Smearing bounds for an electron gas in three bands

Point charges Z fill space on a rigid background of charge density −3/(4πr_s³), with Coulomb forces, in Hartree units. We bound the ground-state energy per particle, ε, at r_s = 0.2, 1, 6 and 60.

Species | Fixed share | Z | Principal masses | Statistics
A | 0.8 | 1 | 1, 1, 5 | Fermi, six flavours
B | 0.1 | 1 | 2, 2, 10 | Fermi, two flavours
C | 0.1 | 1 | 5, 5, 100 | Fermi, eight flavours

Bounds are rounded outwards (lower ones down, upper ones up), and each species' trial energy is rounded up. Gaps come from the printed numbers.

Following Lieb and Narnhofer, smear each charge over a radius R, with a share Q(y) of it within yR. By Newton's theorem that lowers the repulsion, and with the self-energies Z²α/R added the electrostatic energy is positive. Here α = (1 + ∫₀¹Q²/y² dy)/2. The background costs ZβR²/(2r_s³) more, with β = ∫₀¹y² dQ. The best R = r_s∛(Zα/β) bounds the potential energy by −cZ^(5/3)/r_s, where c = (3/2)∛(α²β).

(a) The density ∝ (1 + y³)(1 − y³)/y has Q = (4/3)y² − (1/3)y⁸, so Q²/y² = (16/9)y² − (8/9)y⁸ + (1/9)y¹⁴. Then 2α = 1 + 16/27 − 8/81 + 1/135 = 608/405, and β = 2/3 − 4/15 = 2/5. So ∛(α/β) = 1.233 and c ≤ 0.9129.

(b) The density ∝ y²(1 + 4y³)(1 − y³) has Q = (88/93)y⁵ + (55/31)y⁸ − (160/93)y¹¹, so Q²/y² = (7744/8649)y⁸ + (9680/2883)y¹¹ − (935/8649)y¹⁴ − (17600/2883)y¹⁷ + (25600/8649)y²⁰. Then 2α = 1 + 7744/77841 + 2420/8649 − 187/25947 − 8800/25947 + 25600/181629 = 639628/544887, and β = 440/651 + 44/31 − 1760/1209 = 1804/2821. So ∛(α/β) = 0.9718 and c ≤ 0.9060.

(c) The density ∝ y³(1 + 3y)(1 − y⁵) has Q = (154/235)y⁶ + (396/235)y⁷ − (84/235)y¹¹ − (231/235)y¹², so Q²/y² = (23716/55225)y¹⁰ + (121968/55225)y¹¹ + (156816/55225)y¹² − (25872/55225)y¹⁵ − (137676/55225)y¹⁶ − (182952/55225)y¹⁷ + (7056/55225)y²⁰ + (38808/55225)y²¹ + (53361/55225)y²². Then 2α = 1 + 2156/55225 + 10164/55225 + 156816/717925 − 1617/55225 − 137676/938825 − 10164/55225 + 336/55225 + 1764/55225 + 53361/1270175 = 13042617/11228347, and β = 231/470 + 308/235 − 924/3055 − 198/235 = 803/1222. So ∛(α/β) = 0.9597 and c ≤ 0.9078.

The uniform ball has α = β = 3/5 and c = 9/10, the best of these. Ideal Fermi seas, with the masses' geometric mean, bound the kinetic energy by (0.8 × 0.26771 + 0.1 × 0.069608 + 0.1 × 0.0069608)/r_s² = 0.22182/r_s². From above, fermions take the best of a Fermi sea, a polarized one and a polarized determinant of Gaussians on a bcc lattice. The species are either mixed but independent, or apart in neutral domains, and the table has each one's energy per particle.

r_s | 0.2 | 1 | 6 | 60
ε ≥, (a) | 0.981 | −0.6911 | −0.1460 | −0.01516
ε ≥, (b) | 1.015 | −0.6842 | −0.1449 | −0.01504
ε ≥, (c) | 1.006 | −0.6860 | −0.1452 | −0.01507
ε ≥, uniform balls | 1.045 | −0.6782 | −0.1439 | −0.01494
A mixed | 5.297 (sea) | −0.0114 (sea) | −0.0608 (crystal) | −0.01138 (crystal)
B mixed | 0.734 (sea) | −0.1431 (polarized) | −0.0497 (crystal) | −0.00631 (crystal)
C mixed | −0.426 (polarized) | −0.2415 (crystal) | −0.0573 (crystal) | −0.00655 (crystal)
ε ≤, mixed | 4.269 | −0.0475 | −0.0593 | −0.01039
A apart | 6.263 (sea) | 0.0100 (sea) | −0.0625 (polarized) | −0.01216 (crystal)
B apart | 5.909 (sea) | −0.1106 (sea) | −0.0878 (crystal) | −0.01297 (crystal)
C apart | −0.401 (sea) | −0.3543 (polarized) | −0.1116 (crystal) | −0.01373 (crystal)
ε ≤, apart | 5.562 | −0.0384 | −0.0699 | −0.01239
best gap/(0.9/r_s) | 72% | 70% | 49% | 17%